The order of the low levels of He₂H₂⁴⁺ (line, R = 2.5 bohr)

Two electrons move in the continuum around fixed nuclei: He(1), H(1), H(2) and He(2) lie on a line in that order, with spacing R, where R = 2.5. In atomic units Ĥ = h₁ + h₂ + 1/r₁₂, with h = −∇²/2 − 2/r_He(1) − 1/r_H(1) − 1/r_H(2) − 2/r_He(2). Energies omit the nuclear repulsion, 1/2.5 + 2·2/2.5 + 2·2/5 + 4/7.5 ≈ 3.333. The point group is D∞h, of whose rotations about the z axis only multiples of 45° are used to sort the states. Levels are numbered 1¹Σg⁺, 2¹Σg⁺, … in each sector. How much of their order can be proved?

Bounds are rounded outwards (lower ones down, upper ones up). Gaps come from the printed numbers.

The states of h below −0.84 are counted by the eigenvalues above 1 of its Birman–Schwinger kernel. Expanding that in 2024 Sturmians, with a bound on the rest, shows that eigenvalue number 24 is at most 0.996, so there are only 23: 5×σg + 4×σu + 3×πu + 2×πg + δg + δu. Gaussian orbitals |i⟩ approximate those, and πg + σu + σg + πu more allow for correlation. Bounds on their residuals prove h ≥ Σ eᵢ|i⟩⟨i| − 0.84(1 − P), where P projects on all 29. These are the main ones used below, with their radius about the centre of charge, their mean inverse distance from each kind of centre (which shows where they sit) and their e:

orbital | √⟨r²⟩ | ⟨1/r_He(1)⟩ | ⟨1/r_H(1)⟩ | e
1σg | 3.77 | 1.05 | 0.31 | −2.8811
1σu | 3.77 | 1.05 | 0.31 | −2.8806
2σg | 1.83 | 0.32 | 0.78 | −2.1130
2σu | 2.23 | 0.36 | 0.76 | −1.8756
1πu | 3.1 | 0.29 | 0.39 | −1.4224
4σg | 4.2 | 0.28 | 0.32 | −1.2006

Without repulsion a configuration has its bare energy, the sum of its e. A state with an electron outside P is only known to lie above −2.8811 − 0.84 = −3.7211, a ceiling on every bound from these orbitals. Bazley's projection restores part of the repulsion: by Cauchy–Schwarz, 1/r₁₂ is at least the operator that is (Q r₁₂ Q)⁻¹ on a set Q of configurations and 0 elsewhere, so that replacement lowers every level. Here Q holds all 841 products, and the true Ĥ in the same space gives upper bounds (52 s). Each gap is relative to the level's distance below the one-electron ion at −2.878.

level | leading configuration (uncertified) | its bare energy | lower | upper | gap
1¹Σg⁺ | (1σg)² 50% | −2.8811 − 2.8811 = −5.7622 | −5.626 | −5.618 | 0.29%
1³Σu⁺ | 1σg 1σu over 99% | −2.8811 − 2.8806 = −5.7617 | −5.626 | −5.618 | 0.29%
1¹Σu⁺ | 1σu 2σg 71% | −2.8806 − 2.1130 = −4.9936 | −4.832 | −4.760 | 3.8%
2¹Σg⁺ | 1σg 2σg 70% | −2.8811 − 2.1130 = −4.9941 | −4.832 | −4.759 | 3.9%
1³Σg⁺ | 1σg 2σg 89% | −2.8811 − 2.1130 = −4.9941 | −4.740 | −4.733 | 0.38%
2³Σu⁺ | 1σu 2σg 89% | −2.8806 − 2.1130 = −4.9936 | −4.738 | −4.731 | 0.38%
2¹Σu⁺ | 1σg 1σu 54% | −2.8811 − 2.8806 = −5.7617 | −4.717 | −4.652 | 3.7%
3¹Σg⁺ | 1σu 2σu 29% | −2.8806 − 1.8756 = −4.7562 | −4.715 | −4.651 | 3.6%
2³Σg⁺ | 1σu 2σu 86% | −2.8806 − 1.8756 = −4.7562 | −4.432 | −4.417 | 0.97%
3³Σu⁺ | 1σg 2σu 86% | −2.8811 − 1.8756 = −4.7567 | −4.432 | −4.417 | 0.97%
3¹Σu⁺ | 1σg 2σu 62% | −2.8811 − 1.8756 = −4.7567 | −4.378 | −4.326 | 3.6%
4¹Σg⁺ | 1σu 2σu 62% | −2.8806 − 1.8756 = −4.7562 | −4.377 | −4.326 | 3.5%
1¹Πg | 1σu 1πu 66% | −2.8806 − 1.4224 = −4.3030 | −4.108 | −4.103 | 0.41%
1³Πu | 1σg 1πu 67% | −2.8811 − 1.4224 = −4.3035 | −4.108 | −4.103 | 0.41%
1¹Πu | 1σg 1πu 66% | −2.8811 − 1.4224 = −4.3035 | −4.107 | −4.102 | 0.41%
1³Πg | 1σu 1πu 67% | −2.8806 − 1.4224 = −4.3030 | −4.107 | −4.102 | 0.41%
5¹Σg⁺ | 1σg 4σg 52% | −2.8811 − 1.2006 = −4.0817 | −3.928 | −3.921 | 0.67%
4¹Σu⁺ | 1σu 4σg 52% | −2.8806 − 1.2006 = −4.0812 | −3.928 | −3.921 | 0.67%
3³Σg⁺ | 1σg 4σg 53% | −2.8811 − 1.2006 = −4.0817 | −3.928 | −3.921 | 0.67%
4³Σu⁺ | 1σu 4σg 53% | −2.8806 − 1.2006 = −4.0812 | −3.928 | −3.921 | 0.67%

The same calculation puts every other level at −3.914 or above, so exactly 9·1 + 2·2 + 7·3 + 2·6 = 46 states lie lower, counting each level's spin and spatial degeneracy. The proved order is {1¹Σg⁺, 1³Σu⁺} < {1¹Σu⁺, 2¹Σg⁺} < {1³Σg⁺, 2³Σu⁺} < {2¹Σu⁺, 3¹Σg⁺} < {2³Σg⁺, 3³Σu⁺} < {3¹Σu⁺, 4¹Σg⁺} < {1¹Πg, 1³Πu, 1¹Πu, 1³Πg} < {5¹Σg⁺, 4¹Σu⁺, 3³Σg⁺, 4³Σu⁺}, with overlapping enclosures in braces. Repulsion puts 2³Σu⁺ below 2¹Σu⁺, although 1σu 2σg starts 0.7681 above 1σg 1σu.

Separate Temple–Lehmann bounds with correlated Gaussians narrow 1¹Σg⁺ to [−5.61838456, −5.61837693], 1³Σu⁺ to [−5.61838224, −5.61837663] and 1¹Σu⁺ to [−4.769226, −4.768239].

Where one configuration makes up at least half of both a triplet and a singlet of the same symmetry, the best of these enclosures test Hund's rule. The means are those of the pure configuration in each spin:

configuration | levels | ⟨r₁₂⟩ | ⟨1/r₁₂⟩ | singlet − triplet | lower level
1σg 1σu | 1³Σu⁺, 2¹Σu⁺ | 7.39, 1.12 | 0.137, 1.23 | [0.90137663, 0.96638224] | triplet
1σg 2σg | 1³Σg⁺, 2¹Σg⁺ | 3.96, 3.90 | 0.294, 0.327 | [−0.099, −0.019] | singlet
1σu 2σg | 2³Σu⁺, 1¹Σu⁺ | 3.97, 3.91 | 0.295, 0.325 | [−0.038226, −0.030239] | singlet
1σu 2σu | 2³Σg⁺, 4¹Σg⁺ | 4.02, 3.94 | 0.318, 0.371 | [0.040, 0.106] | triplet
1σg 2σu | 3³Σu⁺, 3¹Σu⁺ | 4.01, 3.94 | 0.320, 0.370 | [0.039, 0.106] | triplet
1σg 1πu | 1³Πu, 1¹Πu | 4.51, 4.46 | 0.283, 0.304 | [−0.004, 0.006] | undecided
1σu 1πu | 1³Πg, 1¹Πg | 4.50, 4.47 | 0.284, 0.303 | [−0.006, 0.004] | undecided
1σg 4σg | 3³Σg⁺, 5¹Σg⁺ | 5.15, 5.12 | 0.258, 0.281 | [−0.007, 0.007] | undecided
1σu 4σg | 4³Σu⁺, 4¹Σu⁺ | 5.15, 5.12 | 0.258, 0.281 | [−0.007, 0.007] | undecided